Sums of squares for the gap of a qutrit chain with a matrix-product ground state

On an infinite chain with the states |0⟩, |1⟩, |2⟩, Ω has amplitudes ⋯A(s₁)A(s₂)⋯, where
A(0) = [[1,2], [−1,−1]]
A(1) = [[1,−2], [1,−1]]
A(2) = [[2,−1], [2,1]]
In H = Σhᵢ, each h projects 2 adjacent sites on the kernel of their density matrix in Ω. Bound the bulk gap Δ.

All bounds are rounded outwards (lower ones down, upper ones up). The percentage width comes from the printed bounds, as does the percentage after “at least”, which is rounded down.

The entries of A(s₁)A(s₂) give the 2-site states that occur in Ω:
(1,1): −|00⟩ + 3|01⟩ + 6|02⟩ + 3|10⟩ − |11⟩ − 2|12⟩ + 3|20⟩ + |21⟩ + 2|22⟩
(1,2): −4|01⟩ + |02⟩ + 4|10⟩ − 3|12⟩ + 5|20⟩ − 3|21⟩ − 3|22⟩
(2,1): −2|01⟩ − 4|02⟩ + 2|10⟩ + |20⟩ + 3|21⟩ + 6|22⟩
(2,2): −|00⟩ + 3|01⟩ + 3|10⟩ − |11⟩ − 2|12⟩ + 3|20⟩ − 5|21⟩ − |22⟩
They span 4 of 9 dimensions. Products of length 2 span all 2×2 matrices and 3 sites have exactly 4 zero-energy states. So on any longer stretch those differ only by their end indices, and Ω is the infinite chain's only one. The range of h is the orthogonal complement, spanned by these vectors:
|00⟩ − |11⟩
|00⟩ + |10⟩ − 2|12⟩ − 2|20⟩
|00⟩ − |01⟩ + |02⟩ − 2|10⟩ − |12⟩ − 2|21⟩ + 2|22⟩
3|00⟩ + |01⟩ + |10⟩ + 3|11⟩
|01⟩ − |02⟩ − 4|10⟩ + |11⟩ − 3|12⟩ + 3|20⟩ + |21⟩

The transfer map E(X) = ΣA(s)XA(s)ᵀ is [[6,−2,−2,9], [4,0,−6,−1], [4,−6,0,−1], [6,2,2,3]] on X₁₁,X₁₂,X₂₁,X₂₂. From (x − 6)(x − 12)(x² + 9x + 38) = 0 its top eigenvalue is λ = 12, with left eigenvector L = diag(1, 1) and right R = [[83,15], [15,62]]. The next in modulus is 6.16e^(±0.76πi), so the correlation length is 1.50.

One site has density matrix [[283,−93,−93], [−93,193,152], [−93,152,394]]/870. A single mode Σₓe^(ikx)(Oₓ − ⟨O⟩)Ω is orthogonal to Ω, so Δ is at most its energy f/S, where f and S are the Fourier sums over all x of ⟨O₀†HOₓ⟩ and of the connected Cₓ = ⟨O₀†Oₓ⟩. Cₓ and S come from unrounded values:
O | ⟨O⟩ | C₀, C₁, C₂ | f | k | S | Δ ≤
|0⟩⟨0| | 283/870 | 0.219, −0.0989, 0.0402 | 0.1095 − 0.01488 cos k | π | 0.4720 | 0.264
|0⟩⟨1| | −31/290 | 0.210, −0.0123, −0.00150 | 0.301 − 0.0183 cos k | 2π/3 | 0.227 | 1.37
|0⟩⟨2| | −31/290 | 0.441, 0.0742, 0.00942 | 0.500 + 0.141 cos k | 0 | 0.662 | 0.969
|1⟩⟨0| | −31/290 | 0.314, −0.0123, −0.00150 | 0.453 − 0.0303 cos k | 2π/3 | 0.331 | 1.42
|1⟩⟨1| | 193/870 | 0.173, −0.0423, 0.0192 | 0.1676 − 0.01384 cos k | π | 0.2884 | 0.630
|1⟩⟨2| | 76/435 | 0.422, 0.0158, 0.0126 | 0.472 + 0.0434 cos k | 0 | 0.509 | 1.02
|2⟩⟨0| | −31/290 | 0.314, 0.0742, 0.00942 | 0.223 + 0.0409 cos k | 0 | 0.534 | 0.495
|2⟩⟨1| | 76/435 | 0.191, 0.0158, 0.0126 | 0.1489 + 0.01773 cos k | 0 | 0.2784 | 0.599
|2⟩⟨2| | 197/435 | 0.248, −0.0336, −0.00964 | 0.2168 − 0.04026 cos k | 2π/3 | 0.3303 | 0.718
Optimizing a plane wave of one tensor B that replaces the A's on 1, 2, 3, 4, 5 sites (8, 24, 72, 216, 648 parameters, 3 s) gives Δ ≤ 0.0974, 0.0831, 0.0815, 0.0810, 0.0809 at k = 37π/48.

Lower bounds. Let εₘ be the least nonzero level of m consecutive terms with open ends. Terms more than 1 apart commute, so their products are ≥ 0, and ‖h‖ ≤ 1. Squaring the block and adding its translates, as Knabe did, then gives Δ ≥ (mεₘ − 1)/(m − 1), which no length below makes positive. More flexibly, a semidefinite program makes Σᵢⱼhᵢhⱼ/(m − |i − j|) − γΣhᵢ/m + Y⊗1 − 1⊗Y ≥ 0 on the block, where Y acts on the excited states of m − 1 terms, within each class of strings that they connect. Over all translates Y cancels and only distant products are missing, so H² ≥ γH and Δ ≥ γ.
m | largest matrix | εₘ ≥ | unknowns in Y | γ | seconds
2 | 27 | 0.1256 | 15 | fails (≈ −0.31) | 0.01
3 | 81 | 0.1097 | 276 | 0.0157 | 0.1
4 | 243 | 0.0986 | 3003 | 0.0626 | 9

What mattered at m = 3. Each version of that inequality is limited by a worst block state (uncertified), whose products at distance 0, 1, … add up to about the best γ, in units of its energy. With Y = 0 it has 11, 52, 37% of its energy on successive terms, whereas Y forces equal shares.
version | products by distance | γ
Y = 0 | 1.000, −1.333, 0.055 | none
no products beyond distance 1 | 1.000, −1.193 | none
full | 1.0000, −1.0590, 0.0747 | 0.0157

So 0.0626 ≤ Δ ≤ 0.0809, a width of 23% of the upper bound. The level ε₄ exceeds Δ by at least 21%. A ring of 9 sites has gap 0.0930 (uncertified), but these bounds are for the infinite chain.